Building Bazley's bound for ¹A′, ³A′ and ³A″ in BHe₂⁷⁺ (isosceles triangle with apex angle 90°, R = 0.8 bohr)

Two electrons move in the continuum around fixed nuclei: B and He(2) are each a distance R from He(1), at an angle of 90°, where R = 0.8. In atomic units Ĥ = h₁ + h₂ + 1/r₁₂, with h = −∇²/2 − 5/r_B − 2/r_He(1) − 2/r_He(2). Energies omit the nuclear repulsion, 4/0.8 + 10/0.8 + 10/1.1314 ≈ 26.339. The point group is Cs, with B at (0.40, 0, 0), He(1) at (−0.32, −0.36, 0) and He(2) at (−0.68, 0.36, 0). In each of the sectors ¹A′ (totally symmetric), ³A′ and ³A″ (transforming like z), the levels are E₀ ≤ E₁ ≤ …, with each multiplet counted once. Which configurations carry the lower bound on E₀?

Bounds are rounded outwards (lower ones down, upper ones up). Gaps and percentages come from the printed numbers.

The states of h below −2.01 are counted by the eigenvalues above 1 of its Birman–Schwinger kernel. Expanding that in 1950 Sturmians, with a bound on the rest, shows that eigenvalue number 30 is at most 0.966, so there are only 29: 19×a′ + 10×a″. Gaussian orbitals |i⟩ approximate those, and 7×a′ + 3×a″ more, marked °, allow for correlation. Bounds on their residuals prove h ≥ Σ eᵢ|i⟩⟨i| − 2.01(1 − P), where P projects on all 39. These are the main ones used below, with their radius about the centre of charge, their mean inverse distance from each kind of centre (which shows where they sit) and their e:

orbital | √⟨r²⟩ | ⟨1/r_B⟩ | ⟨1/r_He(1)⟩ | ⟨1/r_He(2)⟩ | e
1a′ | 0.505 | 4.93 | 1.32 | 0.91 | −16.857
2a′ | 0.713 | 1.48 | 2.31 | 1.74 | −9.841
3a′ | 0.874 | 1.27 | 1.52 | 1.49 | −7.528
1a″ | 0.910 | 1.40 | 1.15 | 0.92 | −6.809
4a′ | 1.2 | 1.37 | 0.88 | 0.71 | −5.861
5a′ | 1.1 | 1.25 | 1.01 | 1.46 | −5.392
6a′ | 1.2 | 1.07 | 1.18 | 0.96 | −4.758
2a″ | 1.3 | 0.93 | 0.90 | 0.92 | −4.384
7a′ | 1.6 | 0.81 | 0.90 | 0.79 | −4.222
4a″ | 1.9 | 0.72 | 0.65 | 0.56 | −3.454
11a′ | 2.3 | 0.63 | 0.58 | 0.71 | −2.839
7a″ | 2.6 | 0.53 | 0.52 | 0.52 | −2.462
10a″ | 3.3 | 0.44 | 0.41 | 0.37 | −2.076
21a′° | 1.5 | 1.74 | 1.05 | 2.14 | −1.112
13a″° | 1.6 | 2.02 | 1.05 | 0.79 | −0.130
26a′° | 1.2 | 3.89 | 1.37 | 1.24 | 0.097

Without repulsion a configuration has its bare energy, the sum of its e. A state with an electron outside P is only known to lie above −16.857 − 2.01 = −18.867, a ceiling on every bound from these orbitals. Bazley's projection restores part of the repulsion: by Cauchy–Schwarz, 1/r₁₂ is at least the operator that is (Q r₁₂ Q)⁻¹ on a set Q of configurations and 0 elsewhere, so that replacement lowers every level. A bound is set either by an eigenvalue of the matrix inside Q or by something left outside. Q starts from the lowest configuration. Each later step adds the lowest one outside if that holds the bound down, and otherwise the one that gains most at that step. The first few give a certificate: with their bare energies D on a diagonal and a rounded matrix M ≥ Q r₁₂ Q, completing squares in D + M⁻¹ − x leaves as many negative ones as there are eigenvalues below x. That is done with the exact M⁻¹ and shown rounded, without terms under 0.0005, and rounding M and x can leave it a little below the table's row for the same configurations. The conclusions use each table's last row, and not these short certificates.

¹A′ has 26·27/2 (a′⊗a′) + 13·14/2 (a″⊗a″) = 442 configurations. From above, 256 correlated Gaussians give −30.8045, which leaves 2.9095 to recover from bare (1a′)².

added to Q | its bare energy | bound set by | E₀ ≥ | recovered
(1a′)² | −16.857 − 16.857 = −33.714 | Q's matrix | −31.475 | 77.0%
1a′ 2a′ | −16.857 − 9.841 = −26.698 | Q's matrix | −31.423 | 78.7%
1a′ 4a′ | −16.857 − 5.861 = −22.718 | Q's matrix | −31.389 | 79.9%
1a′ 26a′° | −16.857 + 0.097 = −16.760 | Q's matrix | −31.364 | 80.8%
1a′ 5a′ | −16.857 − 5.392 = −22.249 | Q's matrix | −31.336 | 81.7%
1a′ 21a′° | −16.857 − 1.112 = −17.969 | Q's matrix | −31.314 | 82.5%
1a′ 11a′ | −16.857 − 2.839 = −19.696 | Q's matrix | −31.289 | 83.3%
all 442 |  | Q's matrix | −31.066 | 91.0%

For the first three, with x = −31.391:

rows of M | rows of M⁻¹, to four decimals | diagonal of D + M⁻¹ − x
0.447  −0.107  0.096 | 2.3389  0.2555  −0.1889 | 0.0159
−0.107  0.896  −0.113 | 0.2555  1.1595  0.1028 | 5.8525
0.096  −0.113  1.036 | −0.1889  0.1028  0.9940 | 9.6670

The quadratic form is about 9.667(v₃ − 0.020v₁ + 0.011v₂)² + 5.851(v₂ + 0.044v₁)² + 0.0008v₁². Outside Q nothing is below 1a′ 3a′ at −24.385, so E₀ ≥ −31.391, against the table's −31.389.

³A′ has 26·25/2 (a′⊗a′) + 13·12/2 (a″⊗a″) = 403 configurations. From above, 256 correlated Gaussians give −25.5372, which leaves 1.1608 to recover from bare 1a′ 2a′.

added to Q | its bare energy | bound set by | E₀ ≥ | recovered
1a′ 2a′ | −16.857 − 9.841 = −26.698 | Q's matrix | −25.665 | 89.0%
1a′ 5a′ | −16.857 − 5.392 = −22.249 | Q's matrix | −25.650 | 90.3%
2a′ 4a′ | −9.841 − 5.861 = −15.702 | Q's matrix | −25.641 | 91.1%
1a′ 7a′ | −16.857 − 4.222 = −21.079 | Q's matrix | −25.634 | 91.7%
1a′ 26a′° | −16.857 + 0.097 = −16.760 | Q's matrix | −25.628 | 92.2%
1a′ 4a′ | −16.857 − 5.861 = −22.718 | Q's matrix | −25.622 | 92.7%
1a′ 6a′ | −16.857 − 4.758 = −21.615 | Q's matrix | −25.617 | 93.1%
all 403 |  | Q's matrix | −25.557 | 98.3%

For the first three, with x = −25.643:

rows of M | rows of M⁻¹, to four decimals | diagonal of D + M⁻¹ − x
0.969  −0.145  −0.116 | 1.0608  0.1272  0.0813 | 0.0058
−0.145  1.189  0.031 | 0.1272  0.8568  −0.0081 | 4.2508
−0.116  0.031  1.465 | 0.0813  −0.0081  0.6892 | 10.6302

The quadratic form is about 10.630(v₃ + 0.008v₁ − 0.001v₂)² + 4.251(v₂ + 0.030v₁)² + 0.0013v₁². Outside Q nothing is below 1a′ 3a′ at −24.385, so E₀ ≥ −25.643, against the table's −25.641.

³A″ has 26·13 (a′⊗a″) = 338 configurations. From above, 256 correlated Gaussians give −22.4662, which leaves 1.1998 to recover from bare 1a′ 1a″.

added to Q | its bare energy | bound set by | E₀ ≥ | recovered
1a′ 1a″ | −16.857 − 6.809 = −23.666 | Q's matrix | −22.614 | 87.7%
1a′ 4a″ | −16.857 − 3.454 = −20.311 | Q's matrix | −22.589 | 89.8%
1a′ 13a″° | −16.857 − 0.130 = −16.987 | Q's matrix | −22.577 | 90.8%
1a′ 10a″ | −16.857 − 2.076 = −18.933 | Q's matrix | −22.562 | 92.0%
1a′ 2a″ | −16.857 − 4.384 = −21.241 | Q's matrix | −22.549 | 93.1%
1a″ 4a′ | −6.809 − 5.861 = −12.670 | Q's matrix | −22.541 | 93.8%
1a′ 7a″ | −16.857 − 2.462 = −19.319 | Q's matrix | −22.538 | 94.0%
all 338 |  | Q's matrix | −22.488 | 98.2%

For the first three, with x = −22.579:

rows of M | rows of M⁻¹, to four decimals | diagonal of D + M⁻¹ − x
0.952  −0.224  −0.094 | 1.0979  0.1515  0.1196 | 0.0109
−0.224  1.822  −0.252 | 0.1515  0.5864  0.1371 | 2.8544
−0.094  −0.252  1.182 | 0.1196  0.1371  0.8848 | 6.4768

The quadratic form is about 6.477(v₃ + 0.018v₁ + 0.021v₂)² + 2.852(v₂ + 0.052v₁)² + 0.0009v₁². Outside Q nothing is below 1a′ 2a″ at −21.241, so E₀ ≥ −22.579, against the table's −22.577.

Taking out of the full Q every configuration with an orbital of one symmetry lowers the bounds by:

orbitals | ¹A′ | ³A′ | ³A″
a′ | 2.648 (to bare (1a′)²) | 1.141 (to bare 1a′ 2a′) | 1.178 (to bare 1a′ 1a″)
a″ | 0.033 | 0.004 | 1.178 (to bare 1a′ 1a″)

The full bounds took 32 s. In the vector that attains each (uncertified), the slack comes from the projected repulsion and from replacing h by e. Those two parts reach from the unrounded bound up to that vector's own true energy, and so need not add up to the gap to the Gaussians' upper bound. That gap is also given relative to the ionization energy (the ion's ground energy, from a separate trial function, less this level's upper bound: −16.855 + 30.804 = 13.949 for ¹A′, −16.855 + 25.537 = 8.682 for ³A′, −16.855 + 22.466 = 5.611 for ³A″).

sector | leading weights | true − projected repulsion | ⟨h₁ + h₂⟩ − bare | gap
¹A′ | (1a′)² 0.991, 1a′ 2a′ 0.0047, 1a′ 4a′ 0.0012 | 2.8235 − 2.5573 = 0.2662 | 0.0161 | 0.2615 (1.9%)
³A′ | 1a′ 2a′ 0.995, 1a′ 5a′ 0.0013, 1a′ 3a′ 0.0011 | 1.1286 − 1.1171 = 0.0115 | 0.0098 | 0.0198 (0.23%)
³A″ | 1a′ 1a″ 0.987, 1a′ 2a″ 0.0057, 1a′ 4a″ 0.0048 | 1.1515 − 1.1333 = 0.0182 | 0.0076 | 0.0218 (0.39%)